Delsarte–Yudin bounds for 27 particles on a circle with the soft-core repulsion 1/(1 + (r/0.6)³)

N = 27 classical particles lie on the unit circle in ℝ², and r is the chord between two. The energy E sums 1/(1 + (r/0.6)³) over all 351 pairs, and E₀ is its minimum. Particles may coincide.

Bounds are rounded outwards (lower ones down, upper ones up). Gaps and the slack on the trial come from the printed bounds, and shares of the slack are rounded so that they add up.

Write 1/(1 + (r/0.6)³) as f(t), with t = x·y = 1 − r²/2. For a pair at the angle θ put P_k(t) = cos kθ. By the addition theorem, each structure factor S_k = 1 + (2/27) Σ_pairs P_k(t) is a sum of squares. For h = Σ c_k P_k,
E = 364.5 c₀ − 13.5 h(1) + Σ_pairs (f − h) + 13.5 Σ_(k≥1) c_k S_k,
so E₀ ≥ 364.5 c₀ − 13.5 h(1) if h ≤ f and c₁, c₂, … ≥ 0. Numerically f = 0.242 + 0.358 P₁ + 0.223 P₂ + 0.123 P₃ + 0.0589 P₄ + 0.0223 P₅ + 0.00381 P₆ − 0.00404 P₇ − 0.00628 P₈ − 0.00595 P₉ + … The negative P₇ term rules out h = f.

Linear programs find h, and interval arithmetic proves h ≤ f. The dual optimum (uncertified) gives a particle w partners at each contact point t, and its first negative S_k shows the least degree worth trying next.
degree | t (w) with w ≥ 0.01 | f(t) | lower bound | next S_k ≤ −0.002 (k ≤ 30) | seconds
1 | −0.038 (26) | 0.067 | 23.6 | S₂ = −25 | 0.07
2 | −1 (8.9), 0.46 (17.1) | 0.026, 0.161 | 40.4 | S₃ = −25 | 0.04
3 | −0.713 (13.3), 0.672 (12.7) | 0.033, 0.289 | 55.3 | S₄ = −25 | 0.04
4 | −1 (5.4), −0.321 (10.7), 0.778 (10) | 0.026, 0.048, 0.422 | 65.70 | S₅ = −25 | 0.05
5 | −0.873 (8.7), −0.052 (8.6), 0.783 (7.5), 1 (1.2) | 0.029, 0.066, 0.43, 1 | 71.13 | S₆ = −19 | 0.06
7 | −0.994 (3.6), −0.696 (6.6), 0.007 (6.7), 0.709 (6.7), 1 (2.4) | 0.026, 0.033, 0.072, 0.327, 1 | 72.369 | S₁₀ = −2.6 | 0.07
10 | −1 (3.4), −0.707 (6.8), 0 (6.8), 0.707 (6.8), 1 (2.4) | 0.026, 0.033, 0.071, 0.325, 1 | 72.370 | – | 0.1

The best of 300 descents puts the particles on 8 sites, to within r = 0.02: 3 sites holding 4 and 5 sites holding 3. Between sites t runs from −1 to 0.752. Its S_k start 0.020, 0.0031, 0.010, 0.028, 0.021, 1.0, 5.2, 16, 5.2. Its verified energy gives 72.370 ≤ E₀ ≤ 72.786. Random positions average 85.05, so the correlation energy (the amount that the upper bound saves) is 12.26. Relative to the correlation energy, the gap is 401% at degree 1, 264% at 2, 143% at 3, 58% at 4, 14% at 5, 3.4% at 7 and 3.4% at 10.

A short certificate is exactly
h = 0.23549 + 0.3456 P₁ + 0.2143 P₂ + 0.1175 P₃ + 0.0565 P₄ + 0.0227 P₅ + 0.0068 P₆ + 0.0011 P₇,
with h ≤ f proved on 26 subintervals. It has h(1) = 0.99999 against f(1) = 1, so E₀ ≥ 72.336. Its slack on the trial is 0.450. From unrounded values, the S_k supply 70.3% of that, including S₁ (20.6%), S₃ (3.6%), S₄ (4.8%), S₆ (20.8%) and S₇ (17.1%). The table shares out the rest, assigning the trial's pairs to the nearest local minimum of f − h.
t | P₁, P₂, P₃, P₄, P₅, P₆, P₇ | f | h | pairs | share of slack
−1 | −1, 1, −1, 1, −1, 1, −1 | 0.02629 | 0.02619 | 69 | 2.1%
−0.656 | −0.656, −0.139, 0.839, −0.961, 0.422, 0.407, −0.956 | 0.03460 | 0.03447 | 66 | 2.2%
0.001 | 0.001, −1, −0.003, 1, 0.005, −1, −0.007 | 0.07105 | 0.07099 | 91 | 5.0%
0.709 | 0.709, 0.005, −0.701, −1, −0.717, −0.016, 0.694 | 0.32727 | 0.32715 | 92 | 20.3%
1 | 1, 1, 1, 1, 1, 1, 1 | 1.00000 | 0.99999 | 33 | 0.1%

The same h gives E₀ ≥ 0.117745N² − 0.499995N for every N.
N | lower | trial's sites × occupancy | upper
25 | 61.090 | 1×4 + 7×3 | 61.335
26 | 66.595 | 8×3 + 1×2 | 66.889
27 | 72.336 | 3×4 + 5×3 | 72.786
28 | 78.312 | 4×4 + 4×3 | 78.767
29 | 84.523 | 5×4 + 3×3 | 84.932

Must particles come close? If all pairs have r ≥ r₀, h ≤ f is only needed there, and degree 30 gives E ≥ 72.399 for r₀ = 0.02, E ≥ 72.543 for r₀ = 0.05 and E ≥ 73.253 for r₀ = 0.1. The last exceeds the upper bound, so every ground state has a pair with r < 0.1.